Can H₈⁷⁺ as a square antiprism hold together at any size?

Nuclei 1–4 (charge 1) are at height z = 0.5a, 0.7a from the z axis, at azimuths 0°, 90°, 180° and 270°; nuclei 5–8 (charge 1) are at height z = −0.5a, 0.7a from the z axis, at azimuths 45°, 135°, 225° and 315°. They are held fixed. An electron in ℝ³, at distances r₁, …, r₈ from them, has H = −½Δ − 1/r₁ − … − 1/r₈ in atomic units. Does its ground energy E(a), plus the nuclear repulsion, ever fall below hydrogen's −0.5? If the charges are multiplied by t, below which t* does some size fall under the scaled atom's −0.5t²?

Bounds are rounded outwards (lower ones down, upper ones up), with coefficients of −1/a² rounded up and sizes after "up to" rounded down. The gap comes from the printed bounds.

The point group D₄d makes all 8 sites equivalent. The repulsion is u/a with u = 8/0.990 + 8/1.13 + 4/1.4 + 8/1.63, which with exact distances is between 22.8 and 22.9. So H₈⁷⁺ can be bound only where B = a(−0.5 − E) exceeds u.

Large a. For any vector field F, ‖∇ψ + Fψ‖² ≥ 0 shows that E is above the least value of W = potential + ½div F − ½F². Take F radial, of size Z(1 − r²/(0.49a)²), within 0.49a of each nucleus Z, and zero elsewhere. There the other charges Z′, at distances xa, attract by at most Φ/a + Gr/a², with Φ = Σ Z′/x and G = Σ Z′/(x(x − 0.49)). So W ≥ −Z²/2 − Φ/a − Gr/a² + (Z²r²/2 − 2Zr)/(0.49a)². Minimizing over r leaves −Z²/2 − Φ/a − (2 + 0.2401G/Z)²/(0.4802a²). Outside, W is harmonic, and it jumps up on leaving a sphere, so it is no lower. With exact distances and Φ and G rounded up, E is above this:
site 1: Φ = 2/0.990 + 2/1.13 + 1/1.4 + 2/1.63 ≈ 5.73 and G = 2/(0.990×0.4999) + 2/(1.13×0.644) + 1/(1.4×0.91) + 2/(1.63×1.14) ≈ 8.63, giving −0.5 − 5.73/a − 34.6/a².

Small a. E rises with a (Lieb–Simon) from the united atom's −32, so B ≤ u up to a = 22.8/31.5 ≥ 0.72. Birman–Schwinger floors carry that on. They keep one shell of Sturmians a site, and overstate the attraction by giving all later shells the next one's strength, 1/2:
E(0.72) ≥ −11.5 covers a ≤ 22.8/11, so up to 2.
E(2) ≥ −10.2 covers a ≤ 22.8/9.7, so up to 2.3.
From 2.3 on, the large-a formula gives B ≤ 20.8 ≤ 22.8. So no size of this H₈⁷⁺ is bound. It takes 2 steps with one shell (20 ms) and one step with 2 shells (10 ms).

Charges times t, at size a/t, have t² times the energy and t³ times the repulsion, so t* = sup B/u. (Below it the cluster beats one atom and bare nuclei, though it may still break up in other ways.) The floors below use 17 shells, or where starred Neumann bracketing with a sphere around each nucleus. Between rows E rises, and a²E lies above its chord, being a minimum of functions linear in a. That gives a ceiling on B throughout the stretch from the row before. The last column, from Gaussians, is uncertified.
a | E ≥ | B ≤ | B ≤, throughout | B ≈
0.5 | −11.72 | 5.61 | 5.86 | 5.61
1 | −7.061 | 6.57 | 6.57 | 6.56
1.5 | −5.086 | 6.88 | 6.88 | 6.88
2 | −3.987 | 6.98 | 6.98 | 6.97
2.5 | −3.286 | 6.97 | 6.99 | 6.96
3 | −2.799 | 6.90 | 6.97 | 6.89
4 | −2.170 | 6.68 | 6.90 | 6.67
5 | −1.786 | 6.43 | 6.68 | 6.41
6 | −1.534 | 6.21 | 6.43 | 6.16
8 | −1.256 | 6.05 | 6.22 | 5.85
10 | −1.123 | 6.23 | 6.24 | 5.76
12 | −1.051 | 6.62 | 6.62 | 5.74
15 | −0.9970 | 7.46 | 7.46 | 5.73
20 | −0.8709* | 7.42 | 7.62 | 5.72
Beyond 20, the large-a formula gives B ≤ 7.46. At a = 2 a Sturmian trial function has E ≤ −3.984, so B reaches 6.96. The ceiling 7.62 comes from 15 ≤ a ≤ 20, where B is really about 5.72, so most of the slack there is in the floors. So 6.96/22.9 ≤ t* ≤ 7.62/22.8, or t* is in [0.303, 0.335], a gap of 11% of the lower end.